O(4) quantum rotors on the square tube

Each site of the infinite square tube (four legs, joined by a ring of rungs at every step) has a unit vector n with 4 components, whose squared angular momentum L² has levels l(l + 2). A site has 2 leg bonds and 2 rung bonds.
H = ½ Σ L_i² − 6 Σ_leg n_i·n_j − 6 Σ_rung n_i·n_j.
Bound the ground-state energy per site, e.

Bounds are rounded outwards (lower ones down, upper ones up). Gaps come from the printed bounds.

Write the coupling as −12n·γn, where the matrix γ has 1/4 on leg bonds and 1/4 on rung bonds. Then −1 ≤ γ ≤ 1, and dropping L² gives e ≥ −12. Next give each bond the share |γ_ij| of its ends' kinetic energy. Its ground state is rotation invariant, and there it is |γ_ij| times the pendulum L² − 24 cos θ, with cos θ = n_i·n_j, which is tridiagonal on the zonal harmonics C_l, since cos θ C_l = ((l + 2)C_(l+1) + l C_(l−1))/(2l + 2). Its off-diagonal entries are negative, so putting any positive numbers in place of the C_l bounds it by the least ratio of a row's value to its C_l. Successive ratios C_l/C_(l−1) = 0.622, 0.461, 0.349, 0.275, 0.279, 1, 1, … give at least −14.96. The shares add up to ½ per site, so e ≥ −7.480.

Completing a square gives L_i² ≥ div F_i − F_i² for any tangent field F_i. For a matrix B = b(γ), let F_i be the part of (Bn)_i tangent to the sphere, and s = n_i·(Bn)_i. Then L_i² ≥ 3(B_ii − s) + s² − (Bn)_i², and s² − 3s ≥ −9/4. What is left of H is a quadratic form in unit vectors, which its extreme eigenvalue bounds, so
e ≥ (3/2) tr b − 9/8 − ½ max(b² + 24γ),
with the trace taken per site and the maximum over −1 ≤ γ ≤ 1. Closed walks, with steps u = 1/4 and v = 1/4, give tr γ² = 2u² + 2v² = 1/4, tr γ⁴ = 6u⁴ + 24u²v² + 8v⁴ = 19/128 and tr γ⁶ = 20u⁶ + 180u⁴v² + 240u²v⁴ + 32v⁶ = 59/512, while tr γ = tr γ³ = tr γ⁵ = 0.
b = 3.92 − 3.06γ has tr b = 3.92 and b² + 24γ = 15.3664 + 0.0096γ + 9.3636γ² ≤ 24.74, so e ≥ −7.615.
b = 4.85 − 2.94γ − 1.53γ² has tr b = 4.4675 and b² + 24γ = 23.5225 − 4.518γ − 6.1974γ² + 8.9964γ³ + 2.3409γ⁴ ≤ 24.145, so e ≥ −6.497.
b = 4.9 − 2.44γ − 1.32γ² − 0.91γ³ has tr b = 4.57 and b² + 24γ = 24.01 + 0.088γ − 6.9824γ² − 2.4764γ³ + 6.1832γ⁴ + 2.4024γ⁵ + 0.8281γ⁶ ≤ 24.053, so e ≥ −6.297.
The spherical model's b = √(24 − 24γ) has tr b ≥ 4.6776 by Gauss quadrature, so e ≥ −6.109, which is the spin-wave energy less 9/8.

From above, independent rotors with |ψ|² = exp(κ cos θ) have ⟨cos θ⟩ = m(κ) = I₂(κ)/I₁(κ) and energy (3/8)κm − 12m². At κ = 8.7, m = 0.8332 and e ≤ −5.612. If |ψ|² is the distribution of the directions of correlated Gaussian vectors, the bound is only −4.766.

The table collects the lower bounds, by the degree of b. Gaps to −5.612 are relative to the best trial state's |e|, 5.612.
method | e ≥ | gap | seconds
single bonds | −7.480 | 33% | –
degree 1 | −7.615 | 36% | 0.006
degree 2 | −6.497 | 16% | 0.005
degree 3 | −6.297 | 12% | 0.006
degree 5 | −6.168 | 9.9% | 0.04
degree 8 | −6.135 | 9.3% | 0.09
square root | −6.109 | 8.9% | 0.2
So −6.109 ≤ e ≤ −5.612. Second-order perturbation theory gives −(36 + 36)/12 ≈ −6.000, which isn't excluded. Spin waves give −12 + 3/2 × 4.678 ≈ −4.98, above a trial state.

With N components, the coupling scaled as N(N − 1), and the better lower bound's gap relative to the size of the upper bound:
N | factor | e ≥ (bonds) | e ≥ (square root) | e ≤ | state | gap
2 | 1/6 | −1.327 | −1.171 | −1.059 | product | 11%
3 | 1/2 | −3.812 | −3.193 | −2.921 | product | 9.3%
5 | 5/3 | −12.32 | −9.93 | −9.13 | product | 8.8%
9 | 6 | −43.46 | −34.17 | −31.58 | product | 8.2%
16 | 20 | −143.38 | −111.24 | −105.00 | Gaussian | 5.9%
32 | 248/3 | −589.00 | −452.93 | −440.16 | Gaussian | 2.9%